Casimir bounds for Mn₇ as a centred wheel with 6 spokes

Sites 1…6 are Mn³⁺ (s = 2); site 7 is Mn²⁺ (s = 5/2). H = Σ J Sᵢ·Sⱼ over 12 bonds (model values, cm⁻¹):
J = 20 on 1–2, 1–6, 2–3, 3–4, 4–5, 5–6
J = 4 on 1–7, 2–7, 3–7, 4–7, 5–7, 6–7
Bound E₀, the lowest of its 93,750 energies, by splitting H into solvable pieces.

Bounds are rounded outwards (lower ones down, upper ones up). Gaps, the slack and its shares come from the printed numbers.

If H is a sum of pieces, E₀ is at least the sum of their lowest eigenvalues. S(A) sums the spins on the sites A, so S(A)² = Σ s(s+1) + 2Σ Sᵢ·Sⱼ. Two such spins of sizes a and b, coupled to c (written a ⊗ b → c), have S(A)·S(B) = [c(c+1) − a(a+1) − b(b+1)]/2. Images are under the 12 symmetries generated by (2 6)(3 5) and (1 2 3 4 5 6).

Minimizing each bond, E₀ ≥ −6×20×2×(2 + 1) − 6×4×2×(5/2 + 1) = −888. That would need S₇·S(1…6) = −6×7 = −42, below its minimum −32.5.

A star is a site with some of its neighbours. A linear program shares the couplings among stars:
  4 S₁·S(2,6,7) ≥ −4×2×(13/2 + 1) = −60; likewise S₂·S(1,3,7), S₃·S(2,4,7), S₄·S(3,5,7), S₅·S(4,6,7) and S₆·S(1,5,7)
  6 S₁·S(2,6) ≥ −6×2×(4 + 1) = −60; likewise S₂·S(1,3), S₃·S(2,4), S₄·S(3,5), S₅·S(4,6) and S₆·S(1,5)
Pairs in several pieces get their full J: 2×6 + 2×4 = 20 on 1–2 (and pairs equivalent by symmetry). So E₀ ≥ −6×60 − 6×60 = −720. No weights do better: ⟨Sᵢ·Sⱼ⟩ = −5 on 1–2, 1–6, 1–7, 2–3, 2–7, 3–4, 3–7, 4–5, 4–7, 5–6, 5–7, 6–7 obeys all such inequalities at this energy. But it makes S(1,2,7)² = 20.75 + 2×(−3×5) = −9.25, below its minimum 0.75.

Adding triangles:
  9 S₁·S(2,6) ≥ −9×2×(4 + 1) = −90; likewise S₂·S(1,3), S₃·S(2,4), S₄·S(3,5), S₅·S(4,6) and S₆·S(1,5)
  S(1,2,7)² ≥ (1/2)×(3/2) = 0.75; likewise S(1,6,7)², S(2,3,7)², S(3,4,7)², S(4,5,7)² and S(5,6,7)²
Pairs in several pieces get their full J: 2×9 + 2 = 20 on 1–2; 2×2 = 4 on 1–7 (and pairs equivalent by symmetry). Subtract the squares' s(s+1) terms, 12×6 + 6×8.75 = 124.5. So E₀ ≥ −6×90 + 6×0.75 − 124.5 = −660. Bicliques such as S(1,3)·S(2,7) gain nothing.

S(A)², S(B)² and S(A)·S(B) commute, so mixed pieces are solvable too, bonded or not:
  4 S₇·S(1…6) + 6 S(1…6)² is least at 5/2 ⊗ 1 → 3/2: 4×(−3.5) + 6×2 = −2
  −6 S₁·S(3,4,5) + 2 S(3,4,5)² is least at 2 ⊗ 3 → 5: −6×6 + 2×12 = −12 [6 images]
  −4 S₁·S₃ ≥ −4×2×2 = −16; likewise S₁·S₅, S₂·S₄, S₂·S₆, S₃·S₅ and S₄·S₆
Pairs in several pieces get their full J: 12 + 2×4 = 20 on 1–2; 12 + 4 − 4 − 2×6 = 0 on 1–3; 12 − 2×6 = 0 on 1–4 (and pairs equivalent by symmetry). Subtract the squares' s(s+1) terms, 72×6 = 432. So E₀ ≥ −2 − 6×12 − 6×16 − 432 = −602.

Any state's mean energy bounds E₀ from above. A collinear state with 2, 4, 6 down frustrates 1–7, 3–7, 5–7 and gives −6×80 − 3×20 + 3×20 = −480. In a coupled state Sᵢ acts as gᵢS(A) (projection theorem), with g = 1 at first. Joining A to B adds the energy K times the product S(A)·S(B), where K = Σ J gᵢgⱼ over the bonds between them:
  Align S(1,5) to 4: g = 1/2.
  Align S(2,4) to 4: g = 1/2.
  S(2,4) with S₃, 4 ⊗ 2 → 2: product (6 − 20 − 6)/2 = −10, K = 2×20×(1/2) = 20, energy −200; g scales by (20 − 10)/6 = 5/3 and −2/3.
  S(2,3,4) with S₆, 2 ⊗ 2 → 4: product (20 − 6 − 6)/2 = 4, K = 0, energy 0; g scales by 1/2 and 1/2.
  S(1,5) with S(2,3,4,6), 4 ⊗ 4 → 0: product (0 − 20 − 20)/2 = −20, K = 2×20×(5/12)×(1/2) + 2×20×(1/2)×(1/2) = 55/3, energy −1100/3.
So E₀ ≤ −200 − 1100/3 = −1700/3, with S = 5/2 carried by S₇.

method | certified E₀ | relative gap to −583.34
12 bonds | ≥ −888.00 | 52%
+ 81 stars | ≥ −720.00 | 23%
+ 6 triangles | ≥ −660.00 | 13%
+ 6 bicliques | ≥ −660.00 | 13%
13 pieces as above | ≥ −602.00 | 3.2%
SDP, ⟨O†O⟩ ≥ 0 for O linear in the spins (4 moments, <0.1 s) | ≥ −725.26 | 24%
SDP, O quadratic (34 moments, <0.1 s) | ≥ −586.78 | 0.59%
collinear | ≤ −480.00 | 18%
coupled | ≤ −566.66 | 2.9%
matrix-product state (70 multiplets kept, S = 3/2, 2 s) | ≤ −583.34 | 0

Uncertified ⟨Sᵢ·Sⱼ⟩, averaged over images, in the matrix-product state (coupled state in brackets): −4.74 (−4.72) on 1–2, −0.58 (0.00) on 1–7. The last split's slack, −583.34 + 602 = 18.66, divides among its pieces by how far their means in that state (from unrounded correlations) exceed their minima:
piece | mean | minimum | share with images
−6 S₁·S(3,4,5) + 2 S(3,4,5)² | −10.04 | −12 | 63%
−4 S₁·S₃ | −14.85 | −16 | 37%
4 S₇·S(1…6) + 6 S(1…6)² | −2 | −2 | 0%